Raising a lower bound with dressed operators: 6 electrons in 5 orbitals of [O=CH···H···NO]⁻ with H1 1.33 Å from C and 1.29 Å from N

The reacting complex [O=CH···H···NO]⁻, with H1 1.33 Å from C and 1.29 Å from N, in a straight line. Bond lengths in Å: C–O3 1.19. We keep 6 electrons in 5 localized RHF/6-31G* orbitals, and freeze the other 26. Filled in the mean field: 1 = σ(H1–N), 2 = π(C–O3), 3 = σ(H1–C). Empty: 4 = π*(C–O3), 5 = σ*(C–H1–N).

Let a_p and b_p remove an up and a down electron from orbital p, and E_pq = a_p†a_q + b_p†b_q. Then H = Σ h_pq E_pq + ½ Σ (pq|rs) (E_pq E_rs − δ_qr E_ps) is defined by these rounded integrals, with h_pq = h_qp and (pq|rs) = (qp|rs) = (rs|pq). Any others are set to zero. That can drop small repulsion integrals, apart from their mean field, which we add to h. With that and the rounding, this H is only a model of the active space. Energies are in millihartree.
h11 = −2293, h22 = −2015, h33 = −2444, h44 = −1799, h55 = −1624, h13 = −167, h15 = 115, h24 = −119, h35 = −11
(11|11) = 775, (11|22) = 197, (11|33) = 351, (11|44) = 228, (11|55) = 542, (22|22) = 597, (22|33) = 361, (22|44) = 519, (22|55) = 295, (33|33) = 668, (33|44) = 473, (33|55) = 545, (44|44) = 561, (44|55) = 367, (55|55) = 624
(13|13) = 15, (15|15) = 112, (23|23) = 14, (24|24) = 145, (25|25) = 4, (34|34) = 49, (35|35) = 115, (45|45) = 15
(11|13) = 12, (11|15) = 110, (11|24) = 28, (11|35) = −100, (22|13) = −10, (22|15) = −38, (22|24) = −103, (22|35) = 64, (33|13) = 7, (33|15) = −91, (33|24) = 95, (33|35) = 64, (44|13) = −15, (44|15) = −53, (44|24) = 10, (44|35) = 98, (55|13) = 31, (55|15) = −49, (55|24) = 61, (55|35) = −56
(12|23) = −2, (12|34) = −3, (12|45) = −2, (13|15) = −25, (13|24) = −4, (13|35) = −32, (14|23) = −3, (14|25) = −2, (14|34) = −6, (14|45) = −4, (15|24) = −13, (15|35) = 2, (23|25) = 6, (23|34) = 25, (23|45) = 12, (24|35) = 28, (25|34) = 12, (25|45) = 7, (34|45) = 24

E₀ is the lowest energy of this finite-basis H for 6 electrons with total spin 0. ⟨H⟩ is linear in the moments γ_pq = ⟨E_pq⟩ and Γ(pq|rs) = ⟨E_pq E_rs⟩ − δ_qr γ_ps, the spin-free one- and two-electron reduced density matrices (RDMs). As H is real, we can take the state to be real, with γ_pq = γ_qp and Γ(pq|rs) = Γ(rs|pq) = Γ(qp|sr). Minimizing ⟨H⟩ over all values of the moments that meet a chosen set of necessary conditions is a semidefinite program, and gives a lower bound (the variational 2-RDM method, or bootstrap).

Our operators are the excitations E_pq, the triplet excitations M_pq = √6 b_p†a_q, the singlet pairs S_pq = b_q a_p + b_p a_q, the triplet pairs T_pq = √6 a_q a_p, the hole pairs S† and T†, and c_p = √2 a_p and c†. The square roots only clear fractions. Averaging a state over all directions of its spin leaves γ and Γ unchanged, so we always do so, for trial states too. Then γ and Γ determine the averages of our operators' products. Normal ordering gives
⟨E_pq†E_rs⟩ = δ_pr γ_qs + Γ(qp|rs)
⟨S_pq†S_rs⟩ = Γ(pr|qs) + Γ(ps|qr)
For holes, add 2δ_pq w_rs + 2δ_rs w_pq − δ_ps w_rq − δ_rq w_ps to each Γ(pq|rs), where w = δ − γ.

The N-representability conditions that we impose are:
- Sum rules, two for the number of electrons and one for the total spin: Σ γ_pp = 6, Σ_r Γ(pq|rr) = 5γ_pq and Σ_r Γ(pr|rq) = −γ_pq.
- Box bounds: 0 ≤ γ_pp ≤ 2, 0 ≤ Γ(pp|qq) ≤ 4, and any other γ is within ±1 and Γ within ±2.
- ⟨A†A⟩ ≥ 0 for each single operator A above.
- The square O†O has ⟨O†O⟩ ≥ 0 for every real combination O of the operators in a chosen basis, so that their moment matrix ⟨A†B⟩ is positive semidefinite. It has a block for each type of operator, and the constant 1 counts as type E. Complete blocks give the P (S, T), Q (S†, T†) and G (E, M) conditions.

This H is small enough to diagonalize, so we do that first. To make a trial state, we take the main kets of the exact lowest state, and optimize and round their amplitudes. This trial state, which we don't normalize, gives an upper bound. In its kets, pq creates the singlet pair a_p†b_q† + a_q†b_p†, and pp creates a_p†b_p†.
ψ = 200|11 22 33⟩ − 33|11 33 44⟩ − 12|11 22 55⟩ − 10|22 33 55⟩ − 9|11 22 44⟩ + 7|11 24 33⟩ + 3|11 23 45⟩ − 2|11 22 35⟩ + 2|11 44 55⟩ − 2|13 22 44⟩ + 2|33 44 55⟩ − |11 24 35⟩ + |11 35 44⟩ − |13 22 55⟩ + |15 24 33⟩
Its energy is U ≈ −7926.719, and its correlation energy, counted from its first ket, is 41. The orbitals hold 1.99, 1.94, 1.99, 0.06 and 0.01 electrons, each rounded separately. By the gap we mean U minus the lower bound, and by a gain or loss a rise or fall of the lower bound. We also solve with complete blocks beforehand, and use that bound and E₀ to judge our progress and decide when to stop.

We start with these operators in the basis:
Complete blocks: M, T†
The bound is then −8110.9.

The solver's cost grows with the size of the moment matrix, so here we add dressed operators: fixed combinations of up to 4 terms, each of which takes only one row. To find candidates, we take the matrix that each block would have if it were complete, as 1 − θ times its value at the minimizer plus θ times its value in ψ. We search it for small submatrices with a negative eigenvalue, and round the lowest eigenvectors of the most promising. There are three ways to use each: imposing only its own square, adding it to the basis as one operator, so that it can mix with the others in its block, and adding each of its terms separately. Each way includes the one before. At each step we try each candidate as one operator, and keep the one that gains most. Afterwards we compare the three ways for the winner and a random sample of the others. Choices are made before rounding, and ties or very near ties are broken arbitrarily. Gains, losses and computed bounds follow from the rounded gaps, so a very small gain or loss shows as zero. Moments, matrix entries, weights and other diagnostics are each rounded from unrounded values, so they can disagree in the last digits, or show as zero when small. Numbers are computed in floating point unless they are called proved. Proved bounds are rounded outwards, and the windows between them come from the printed numbers, as do percentages. By the minimizer we mean the optimal moments, taken near their analytic centre if they aren't unique.

The dual solution is a certificate: it writes ⟨H⟩ as the bound plus nonnegative terms, such as weighted squares. A term's slack is its value in ψ, so the slacks add up to the gap and show where the bound, or ψ, falls short. In a tight certificate, an operator's square can therefore have a large weight only if the operator nearly annihilates ψ. A certificate's split into squares isn't unique, so squares that we quote in different places can come from different splits. If a square averages to −v at the minimizer, forcing it up to zero should raise the bound by about kv²/2, where k is its stiffness. A new operator often gains more than that, since it allows other squares too. One extra solve gives the stiffness of every square: 1/k = gᵀ(∇²Φ)⁻¹g, where g is the gradient of that average with respect to the independent moments, and Φ = −μ Σ log det is the interior-point solver's barrier, summed over the blocks and scalar inequalities, at the central path's point with μ = gap/200.

Step 1. The gap is 184.2. We try 13 candidates, and show 5.
Slack in each block or other part of the certificate, leaving out any that rounds to zero: single operators 16, M 149, T† 19.
Terms with most slack, taking at most one from each block: the square of M24 + 0.99 M35 − 0.97 M42 − 0.7 M31 + … with weight 13 has 59; the square of T23† + 0.61 T12† − 0.59 T34† + 0.41 T45† + … with weight 18 has 17; the square of S22† with weight 119 has 13.
The minimizer has Γ(22|22) = 0.61 (1.94 in ψ) and Γ(22|24) = 0.73 (0.07 in ψ; coefficient −206 in ⟨H⟩, counting every term with this moment). For A = S22†, B = S24† and C = S44†,
⟨A†A⟩ = 4 − 4γ22 + 2Γ(22|22) = 0
⟨A†B⟩ = −2γ24 + 2Γ(22|24) = 1.31, ⟨B†B⟩ = 2 − γ22 − γ44 + Γ(22|44) + Γ(24|42) = 0
⟨A†C⟩ = 2Γ(24|24) = −1.59, ⟨B†C⟩ = −2γ24 + 2Γ(24|44) = −0.52, ⟨C†C⟩ = 4 − 4γ44 + 2Γ(44|44) = 0.96
So O = A − 0.7B + 0.5C has ⟨O†O⟩ = −2.8, against 0.50 in ψ.
θ | O | ⟨O†O⟩ | in ψ | k | kv²/2 | gain from its square | as one operator | as separate terms
0 | S22† − 0.7 S24† + 0.5 S44† | −2.8 | 0.50 | 90 | 353 | 92.4 | 92.4 | 143.9
0 | S22† − S24† | −2.6 | 0.07 | 110 | 372 | 105.6 | 105.6 | 105.6
0.7 | S22† − 0.8 S24† + 0.2 S44† | −2.5 | 0.02 | 130 | 406 | 137.4 | 137.4 | 143.9
0 | S11† + S15† | −2.1 | 0.01 | 80 | 176 | 101.9 | 101.9 | 101.9
0 | S22† + 0.7 S44† | −1.7 | 1.1 | 250 | 361 | 66.4 | 66.4 | 101.1
We keep S22† − 0.8 S24† + 0.2 S44†. To see why S22† and S44† go together, note that S22†|11 33 44⟩ = S44†|11 22 33⟩. These kets have amplitudes −33 and 200 in ψ, so they cancel in S22† + 0.17 S44†. Its square averages to 0.0002 in ψ, against 0.11 for S22† alone.

Step 2. The gap is 46.8. We try 10 candidates, and show 5.
Terms with most slack: the square of M25 + 0.58 M45 + 0.55 M34 − 0.51 M23 + … with weight 52 has 12.
The minimizer has Γ(24|35) = −0.32 (−0.05 in ψ; coefficient 56 in ⟨H⟩) and Γ(35|35) = −0.31 (−0.12 in ψ; coefficient 115 in ⟨H⟩). For A = E35, B = E24, C = E42 and D = E53,
⟨A†A⟩ = γ55 + Γ(35|53) = 0.05
⟨A†B⟩ = Γ(24|53) = −0.03, ⟨B†B⟩ = γ44 + Γ(24|42) = 0.08
⟨A†C⟩ = Γ(24|35) = −0.32, ⟨B†C⟩ = Γ(24|24) = −0.30, ⟨C†C⟩ = γ22 + Γ(24|42) = 1.86
⟨A†D⟩ = Γ(35|35) = −0.31, ⟨B†D⟩ = Γ(24|35) = −0.32, ⟨C†D⟩ = Γ(24|53) = −0.03, ⟨D†D⟩ = γ33 + Γ(35|53) = 1.89
So O = A + 0.9B + 0.3C + 0.3D has ⟨O†O⟩ = −0.32, against 0.13 in ψ.
θ | O | ⟨O†O⟩ | in ψ | k | kv²/2 | gain from its square | as one operator | as separate terms
0 | E35 + 0.9 E24 + 0.3 E42 + 0.3 E53 | −0.32 | 0.13 | 92 | 4.7 | 4.0 | 4.0 | 6.8
0.7 | S44 − 0.8 S24 + 0.2 S22 + 0.05 S33 | −0.11 | 0.006 | 97 | 0.6 | 1.9 | 1.9 | 2.8
0.7 | S24 − S44 − 0.2 S22 | −0.10 | 0.015 | 69 | 0.3 | 1.1 | 1.1 | 1.9
0.7 | S11† + 0.7 S33† + 0.1 S55† | −0.21 | 0.004 | 350 | 7.7 | 8.9 | 10.4 | 18.2
0 | S24† + 0.6 S35† + 0.1 S44† | −0.092 | 0.017 | 820 | 3.5 | 6.1 | 6.2 | 11.2
We keep S11† + 0.7 S33† + 0.1 S55†. Note that S11†|22 33 55⟩ = S55†|11 22 33⟩. These kets have amplitudes −10 and 200 in ψ, so they cancel in S11† + 0.05 S55†. Its square averages to 0.00006 in ψ, against 0.010 for S11† alone.

Step 3. The gap is 36.4. We try 10 candidates, and show 4.
The minimizer has Γ(11|11) = 1.899 (1.99 in ψ), γ11 = 1.949, γ33 = 1.946, Γ(13|13) = 0.035 and Γ(33|33) = 1.94. For O = S11† − 0.5 S33†,
⟨O†O⟩ = [4 − 4γ11 + 2Γ(11|11)] + 0.25[4 − 4γ33 + 2Γ(33|33)] − 2Γ(13|13) = 0.002 + 0.024 − 0.070 = −0.044, against 0.0036 in ψ.
θ | O | ⟨O†O⟩ | in ψ | k | kv²/2 | gain from its square | as one operator | as separate terms
0.7 | E35 + 0.9 E24 + 0.2 E42 + 0.2 E53 | −0.29 | 0.033 | 180 | 7.6 | 6.7 | 6.7 | 7.3
0.7 | S44 − 0.8 S24 + 0.2 S22 + 0.05 S33 | −0.042 | 0.0060 | 170 | 0.1 | 0.6 | 0.6 | 1.0
0 | S11† + 0.5 S15† + 0.1 S55† | −0.10 | 0.010 | 410 | 2.1 | 7.2 | 8.9 | 9.9
0 | S11† − 0.5 S33† | −0.044 | 0.0036 | 1800 | 1.7 | 1.8 | 4.2 | 7.8
We keep S11† + 0.5 S15† + 0.1 S55†. Since S15† puts an electron into the nearly full σ(H1–N), it nearly annihilates ψ, and its square averages to only 0.0004 there.

Step 4. The gap is 27.51. We try 13 candidates, and show 6.
Terms with most slack: the square of M45 + 0.78 M25 + 0.54 M34 − 0.47 M23 + … with weight 54 has 7; the square of S11† − 0.69 S22† + 0.55 S24† + 0.49 S15† + … with weight 108 has 1.9.
The off-diagonal moments that lower the minimizer's energy most, relative to ψ, are Γ(24|35) = −0.38 (−0.05 in ψ; coefficient 56 in ⟨H⟩), Γ(22|24) = 0.15 (0.07 in ψ; coefficient −206 in ⟨H⟩), γ24 = 0.13 (0.06 in ψ; coefficient −238 in ⟨H⟩) and Γ(35|35) = −0.25 (−0.12 in ψ; coefficient 115 in ⟨H⟩).
The minimizer has γ22 = 1.952 (1.943 in ψ) and Γ(11|33) = 3.90 (3.96 in ψ). For A = S22†, B = S13† and C = S44†,
⟨A†A⟩ = 4 − 4γ22 + 2Γ(22|22) = 0.058
⟨A†B⟩ = 2Γ(12|32) = 0.006, ⟨B†B⟩ = 2 − γ11 − γ33 + Γ(11|33) + Γ(13|31) = 0
⟨A†C⟩ = 2Γ(24|24) = −0.58, ⟨B†C⟩ = 2Γ(14|34) = 0.08, ⟨C†C⟩ = 4 − 4γ44 + 2Γ(44|44) = 3.83
So O = A − 0.5B + 0.2C has ⟨O†O⟩ = −0.043, against 0.0036 in ψ.
θ | O | ⟨O†O⟩ | in ψ | k | kv²/2 | gain from its square | as one operator | as separate terms
0.7 | E35 + 0.9 E24 + 0.2 E42 + 0.1 E53 | −0.23 | 0.005 | 360 | 10 | 7.29 | 7.29 | 7.93
0 | E35 + 0.7 E24 + 0.3 E42 | −0.14 | 0.063 | 380 | 3.7 | 2.88 | 2.88 | 4.45
0.7 | S44 + 0.16 S22 + 0.04 S33 − 0.03 S13 | −0.014 | 0.0014 | 880 | 0.09 | 0.51 | 0.51 | 0.63
0 | S22† − 0.5 S13† + 0.2 S44† | −0.043 | 0.0036 | 620 | 0.57 | 0.98 | 0.99 | 6.13
0 | S22† + 0.15 S44† | −0.030 | 0.0010 | 1800 | 0.81 | 2.53 | 4.34 | 5.78
0.7 | S22† + 0.16 S44† | −0.030 | 0.0002 | 1900 | 0.86 | 2.67 | 4.21 | 5.78
We keep E35 + 0.9 E24 + 0.2 E42 + 0.1 E53. Note that E35|11 22 55⟩ = E53|11 22 33⟩. These kets have amplitudes −12 and 200 in ψ, so they cancel in E35 + 0.06 E53. Its square averages to 0.0018 in ψ, against 0.0088 for E35 alone.

Step 5. The gap is 20.22. We try 13 candidates, and show 5.
Terms with most slack: the square of M45 − 0.65 M32 + 0.63 M34 + 0.45 M25 + … with weight 50 has 5; the square of T34† + 0.55 T25† + 0.37 T14† − 0.27 T12† + … with weight 40 has 1.9; the square of S11† − 0.6 S22† + 0.48 S24† + 0.47 S15† + … with weight 115 has 1.8.
Off the diagonal, the energy is lowered most by γ24 = 0.13 (0.06 in ψ; coefficient −238 in ⟨H⟩), Γ(22|24) = 0.15 (0.07 in ψ; coefficient −206 in ⟨H⟩) and Γ(35|35) = −0.23 (−0.12 in ψ; coefficient 115 in ⟨H⟩).
The minimizer has γ22 = 1.953 (1.943 in ψ). For A = S22†, B = S11† and C = S44†,
⟨A†A⟩ = 4 − 4γ22 + 2Γ(22|22) = 0.057
⟨A†B⟩ = 2Γ(12|12) = 0.02, ⟨B†B⟩ = 4 − 4γ11 + 2Γ(11|11) = 0.02
⟨A†C⟩ = 2Γ(24|24) = −0.59, ⟨B†C⟩ = 2Γ(14|14) = −0.06, ⟨C†C⟩ = 4 − 4γ44 + 2Γ(44|44) = 3.81
So O = A − 0.2B + 0.15C has ⟨O†O⟩ = −0.038, against 0.0014 in ψ.
θ | O | ⟨O†O⟩ | in ψ | k | kv²/2 | gain from its square | as one operator | as separate terms
0.7 | E15 − 0.7 E24 − 0.16 E42 + 0.1 E51 | −0.071 | 0.010 | 420 | 1.1 | 1.32 | 1.40 | 2.32
0 | S44 + 0.8 S55 + 0.2 S22 + 0.1 S33 | −0.060 | 0.014 | 260 | 0.47 | 0.65 | 0.65 | 1.13
0 | S22† + 0.15 S44† | −0.034 | 0.0010 | 1700 | 1.0 | 2.38 | 3.72 | 5.27
0.7 | S22† + 0.16 S44† | −0.034 | 0.0002 | 1800 | 1.0 | 2.49 | 3.57 | 5.27
0 | S22† − 0.2 S11† + 0.15 S44† | −0.038 | 0.0014 | 1500 | 1.1 | 2.39 | 3.90 | 5.77
We keep S22† − 0.2 S11† + 0.15 S44†. Since S11† puts an electron into the nearly full σ(H1–N), it nearly annihilates ψ, and its square averages to only 0.010 there.

Step 6. The gap is 16.32. We try 14 candidates, and show 4.
The minimizer has γ44 = 0.080 (0.061 in ψ), Γ(24|42) = −0.015 (−0.002 in ψ; coefficient 145 in ⟨H⟩), γ24 = 0.092 (0.06 in ψ; coefficient −238 in ⟨H⟩), γ22 = 1.935, Γ(22|44) = 0.031, Γ(24|44) = −0.016 and Γ(44|44) = 0.06. For O = S24† + 0.06 S44†,
⟨O†O⟩ = [2 − γ22 − γ44 + Γ(22|44) + Γ(24|42)] + 0.0036[4 − 4γ44 + 2Γ(44|44)] + 0.12[2Γ(24|44) − 2γ24] = 0.0010 + 0.0137 − 0.0259 = −0.0112, against 0.0038 in ψ.
θ | O | ⟨O†O⟩ | in ψ | k | kv²/2 | gain from its square | as one operator | as separate terms
0.7 | E15 − 0.8 E24 − 0.2 E42 + 0.1 E51 | −0.11 | 0.015 | 240 | 1.5 | 1.40 | 1.70 | 2.50
0 | S55 + 0.2 S44 + 0.1 S11 + 0.1 S33 | −0.031 | 0.019 | 1400 | 0.67 | 1.04 | 1.04 | 1.47
0 | S24† + 0.06 S44† | −0.011 | 0.0038 | 12000 | 0.73 | 0.91 | 1.45 | 1.87
0 | S24† + 0.6 S35† + 0.06 S44† | −0.026 | 0.0031 | 3600 | 1.2 | 1.54 | 2.35 | 3.24
We keep S24† + 0.6 S35† + 0.06 S44†. Note that S24†|11 24 33⟩ = −S44†|11 22 33⟩. These kets have amplitudes 7 and 200 in ψ, so they cancel in S24† + 0.035 S44†. Its square averages to 0.0014 in ψ, against 0.0061 for S24† alone.

Step 7. The gap is 13.97. We try 12 candidates, and show 5.
Slack by part: single operators 0.3, E 0.3, M 10.4, S† 1.0, T† 2.0.
Off the diagonal, the energy is lowered most by Γ(35|35) = −0.20 (−0.12 in ψ; coefficient 115 in ⟨H⟩), Γ(15|15) = −0.17 (−0.10 in ψ; coefficient 112 in ⟨H⟩), Γ(22|24) = 0.096 (0.068 in ψ; coefficient −206 in ⟨H⟩) and γ24 = 0.080 (0.056 in ψ; coefficient −238 in ⟨H⟩).
The minimizer has Γ(15|24) = 0.23 (0.02 in ψ; coefficient −26 in ⟨H⟩), Γ(15|15) = −0.17 (−0.10 in ψ; coefficient 112 in ⟨H⟩), γ11 = 1.98, γ22 = 1.94, γ55 = 0.035, Γ(15|42) = −0.01, Γ(15|51) = −0.021 and Γ(24|42) = −0.01. For O = E15 − 0.1 E42 + 0.1 E51,
⟨O†O⟩ = [γ55 + Γ(15|51)] + 0.01[γ22 + Γ(24|42)] + 0.01[γ11 + Γ(15|51)] − 0.2Γ(15|24) + 0.2Γ(15|15) − 0.02Γ(15|42) = 0.014 + 0.019 + 0.020 − 0.046 − 0.034 + 0.000 = −0.027, against 0.021 in ψ.
θ | O | ⟨O†O⟩ | in ψ | k | kv²/2 | gain from its square | as one operator | as separate terms
0 | E15 − 0.1 E42 + 0.1 E51 | −0.027 | 0.021 | 2800 | 1.0 | 0.84 | 1.14 | 1.65
0.7 | E15 − 0.8 E24 − 0.2 E42 + 0.1 E51 | −0.11 | 0.015 | 260 | 1.6 | 1.30 | 1.60 | 2.17
0.7 | S44 + 0.17 S22 + 0.05 S33 | −0.023 | 0.0021 | 1200 | 0.32 | 0.59 | 0.59 | 0.59
0.7 | S22† − 0.9 S13† + 0.5 S15† + 0.18 S44† | −0.030 | 0.0005 | 100 | 0.05 | 0.03 | 0.52 | 2.31
0.7 | S22† − 0.8 S13† + 0.18 S44† | −0.020 | 0.0003 | 130 | 0.03 | 0.02 | 0.41 | 1.47
We keep E15 − 0.8 E24 − 0.2 E42 + 0.1 E51. Note that E15|22 33 55⟩ = E51|11 22 33⟩. These kets have amplitudes −10 and 200 in ψ, so they cancel in E15 + 0.05 E51. Its square averages to 0.00027 in ψ, against 0.0052 for E15 alone.

Step 8. The gap is 12.37. We try 12 candidates, and show 5.
The minimizer has γ55 = 0.032 (0.014 in ψ) and γ13 = 0.009 (0.002 in ψ; coefficient −334 in ⟨H⟩). For A = S15†, B = S35† and C = S55†,
⟨A†A⟩ = 2 − γ11 − γ55 + Γ(11|55) + Γ(15|51) = 0
⟨A†B⟩ = −γ13 + Γ(13|55) + Γ(15|53) = −0.007, ⟨B†B⟩ = 2 − γ33 − γ55 + Γ(33|55) + Γ(35|53) = 0
⟨A†C⟩ = −2γ15 + 2Γ(15|55) = 0.06, ⟨B†C⟩ = −2γ35 + 2Γ(35|55) = 0.07, ⟨C†C⟩ = 4 − 4γ55 + 2Γ(55|55) = 3.91
So O = A + B − 0.03C has ⟨O†O⟩ = −0.018, against 0.0044 in ψ.
θ | O | ⟨O†O⟩ | in ψ | k | kv²/2 | gain from its square | as one operator | as separate terms
0 | E35 + 0.4 E44 − 0.4 E55 + 0.1 E53 | −0.016 | 0.024 | 3700 | 0.47 | 0.59 | 1.44 | 1.78
0.7 | E15 + 0.2 E13 + 0.06 E51 − 0.02 E42 | −0.0022 | 0.00068 | 13000 | 0.03 | 0.07 | 0.33 | 0.72
0 | S55 + 0.1 S11 + 0.1 S33 | −0.019 | 0.017 | 2400 | 0.43 | 0.56 | 0.56 | 1.08
0.7 | S44 + 0.17 S22 + 0.05 S33 | −0.029 | 0.0021 | 1400 | 0.59 | 0.94 | 0.94 | 0.94
0 | S15† + S35† − 0.03 S55† | −0.018 | 0.0044 | 2200 | 0.36 | 0.95 | 1.54 | 2.67
We keep S15† + S35† − 0.03 S55†.

Step 9. The gap is 10.83. We try 10 candidates, and show 5.
The minimizer has Γ(25|45) = 0.012 (0.000 in ψ; coefficient 14 in ⟨H⟩), Γ(35|35) = −0.195 (−0.12 in ψ; coefficient 115 in ⟨H⟩), Γ(22|44) = 0.022, Γ(23|43) = 0.00, Γ(24|42) = −0.006, Γ(33|33) = 1.97 and Γ(55|55) = 0.018. For O = S55 − 0.7 S24 + 0.1 S33,
⟨O†O⟩ = 2Γ(55|55) + 0.49[Γ(22|44) + Γ(24|42)] + 0.02Γ(33|33) − 2.8Γ(25|45) + 0.4Γ(35|35) − 0.28Γ(23|43) = 0.036 + 0.008 + 0.039 − 0.034 − 0.078 + 0.000 = −0.029, against 0.021 in ψ.
θ | O | ⟨O†O⟩ | in ψ | k | kv²/2 | gain from its square | as one operator | as separate terms
0 | E32 − 0.6 E23 − 0.5 E45 + 0.4 E54 | −0.024 | 0.013 | 1100 | 0.32 | 0.39 | 0.39 | 0.40
0 | E32 + 0.5 E54 − 0.3 E23 | −0.012 | 0.012 | 2400 | 0.17 | 0.18 | 0.18 | 0.21
0.7 | E24 + 0.17 E42 − 0.04 E22 + 0.03 E53 | −0.0031 | 0.00083 | 20000 | 0.10 | 0.18 | 0.37 | 1.00
0.7 | S44 + 0.17 S22 + 0.05 S33 | −0.033 | 0.0021 | 1600 | 0.87 | 1.08 | 1.08 | 1.09
0 | S55 − 0.7 S24 + 0.1 S33 | −0.029 | 0.021 | 790 | 0.33 | 0.30 | 0.30 | 0.31
We keep S44 + 0.17 S22 + 0.05 S33.

Step 10. The gap is 9.75. We try 13 candidates, and show 5.
Slack by part: single operators 0.1, E 0.5, M 6.7, S 0.1, S† 1.0, T† 1.4.
Terms with most slack: the square of M45 − 0.22 M25 − 0.14 M12 − 0.1 M21 + … with weight 54 has 2.3; the square of T34† + 0.41 T25† − 0.35 T23† − 0.22 T12† + … with weight 40 has 1.2; the square of S11† + 0.32 S33† + 0.31 S15† − 0.12 S24† + … with weight 150 has 0.5.
The minimizer has γ44 = 0.082 (0.061 in ψ) and Γ(11|33) = 3.93 (3.96 in ψ). For A = S24†, B = S13† and C = S44†,
⟨A†A⟩ = 2 − γ22 − γ44 + Γ(22|44) + Γ(24|42) = 0.007
⟨A†B⟩ = Γ(12|34) + Γ(14|32) = 0.016, ⟨B†B⟩ = 2 − γ11 − γ33 + Γ(11|33) + Γ(13|31) = 0.006
⟨A†C⟩ = −2γ24 + 2Γ(24|44) = −0.23, ⟨B†C⟩ = 2Γ(14|34) = 0.04, ⟨C†C⟩ = 4 − 4γ44 + 2Γ(44|44) = 3.80
So O = A − 0.7B + 0.1C has ⟨O†O⟩ = −0.026, against 0.014 in ψ.
θ | O | ⟨O†O⟩ | in ψ | k | kv²/2 | gain from its square | as one operator | as separate terms
0 | E35 + 0.3 E44 − 0.3 E55 + 0.1 E53 | −0.011 | 0.015 | 5400 | 0.33 | 0.38 | 1.40 | 1.59
0.7 | S55 + 0.07 S33 + 0.06 S11 | −0.015 | 0.0013 | 3400 | 0.38 | 0.58 | 0.61 | 0.80
0 | S55 − 0.4 S24 + 0.1 S11 + 0.1 S33 | −0.027 | 0.018 | 1500 | 0.55 | 0.44 | 0.67 | 1.35
0 | S24† − 0.7 S13† + 0.1 S44† | −0.026 | 0.014 | 730 | 0.25 | 0.21 | 0.41 | 1.24
0.7 | S24† − 0.8 S13† + 0.05 S44† | −0.031 | 0.0016 | 620 | 0.30 | 0.26 | 0.39 | 1.24
We keep E35 + 0.3 E44 − 0.3 E55 + 0.1 E53.

Step 11. The gap is 8.35. We try 12 candidates, and show 4.
Off the diagonal, the energy is lowered most by Γ(11|35) = −0.010 (−0.043 in ψ; coefficient −200 in ⟨H⟩), γ15 = −0.025 (0.001 in ψ; coefficient 230 in ⟨H⟩) and Γ(15|15) = −0.15 (−0.10 in ψ; coefficient 112 in ⟨H⟩).
The minimizer has Γ(15|42) = −0.025 (−0.004 in ψ; coefficient −26 in ⟨H⟩) and Γ(15|15) = −0.15 (−0.10 in ψ; coefficient 112 in ⟨H⟩). For A = E15, B = E24 and C = E51,
⟨A†A⟩ = γ55 + Γ(15|51) = 0.0119
⟨A†B⟩ = Γ(15|42) = −0.0247, ⟨B†B⟩ = γ44 + Γ(24|42) = 0.064
⟨A†C⟩ = Γ(15|15) = −0.150, ⟨B†C⟩ = Γ(15|24) = 0.09, ⟨C†C⟩ = γ11 + Γ(15|51) = 1.97
So O = A + 0.3B + 0.06C has ⟨O†O⟩ = −0.0048, against 0.0038 in ψ.
θ | O | ⟨O†O⟩ | in ψ | k | kv²/2 | gain from its square | as one operator | as separate terms
0 | E15 + 0.3 E24 + 0.06 E51 | −0.0048 | 0.0038 | 10000 | 0.12 | 0.15 | 0.27 | 0.40
0 | S55 + 0.1 S33 + 0.07 S11 | −0.014 | 0.0086 | 3300 | 0.32 | 0.50 | 0.58 | 0.82
0.7 | S55 + 0.1 S44 + 0.07 S33 + 0.06 S11 | −0.017 | 0.0022 | 3700 | 0.53 | 0.70 | 0.79 | 0.96
0.7 | S24† − 0.9 S13† + 0.05 S44† | −0.032 | 0.0016 | 460 | 0.24 | 0.21 | 0.68 | 1.29
We keep S55 + 0.1 S44 + 0.07 S33 + 0.06 S11.

With 11 dressed operators, the bound is −7934.28 and the gap is 7.56. We stop here to keep the program small. The operators' squares alone would leave a gap of 14.90, and their separate terms (21 operators) would leave 6.29.
For comparison, a greedy search with up to 11 plain operators picks these, with the gap after each: S22† and S24† → 78.6; S44† → 40.3; S11†, S33† and S55† → 22.08; E35, E42 and E53 → 16.48; S15† → 14.64; S35† → 13.46.

Completing every block, which gives all of P, Q and G, would leave a gap of 2.583. Adding the T1 and T2 conditions as well, ⟨O†O + OO†⟩ ≥ 0 for every cubic O, would leave 0.367.

The sum-of-squares certificate for the conditions that we chose, rounded to rational numbers and verified in exact arithmetic, proves E₀ ≥ −7934.29. These are some of its main squares:
weight | operator | slack
99 | M33 + 0.53 M55 + 0.52 M22 + 0.26 M44 + … | 0.2
96 | M35 + 0.38 M15 + 0.31 M31 + 0.28 M55 + … | 0.8
60 | M13 + 0.87 M15 + 0.51 M31 + 0.15 M44 + … | 0.5
56 | T34† + 0.28 T25† − 0.11 T14† − 0.1 T12† + … | 1.3
45 | M34 + 0.88 M25 − 0.38 M32 − 0.19 M45 + … | 0.7
20 | M24 − 0.44 M22 + 0.42 M44 − 0.41 M15 + … | 0.2

With the trial state, we have proved −7934.29 ≤ E₀ ≤ −7926.71, a window of 7.58, or 18% of ψ's correlation energy. Our earlier diagonalization gave E₀ ≈ −7927.08, so the lower bound is off by 7.21 and the upper by 0.37.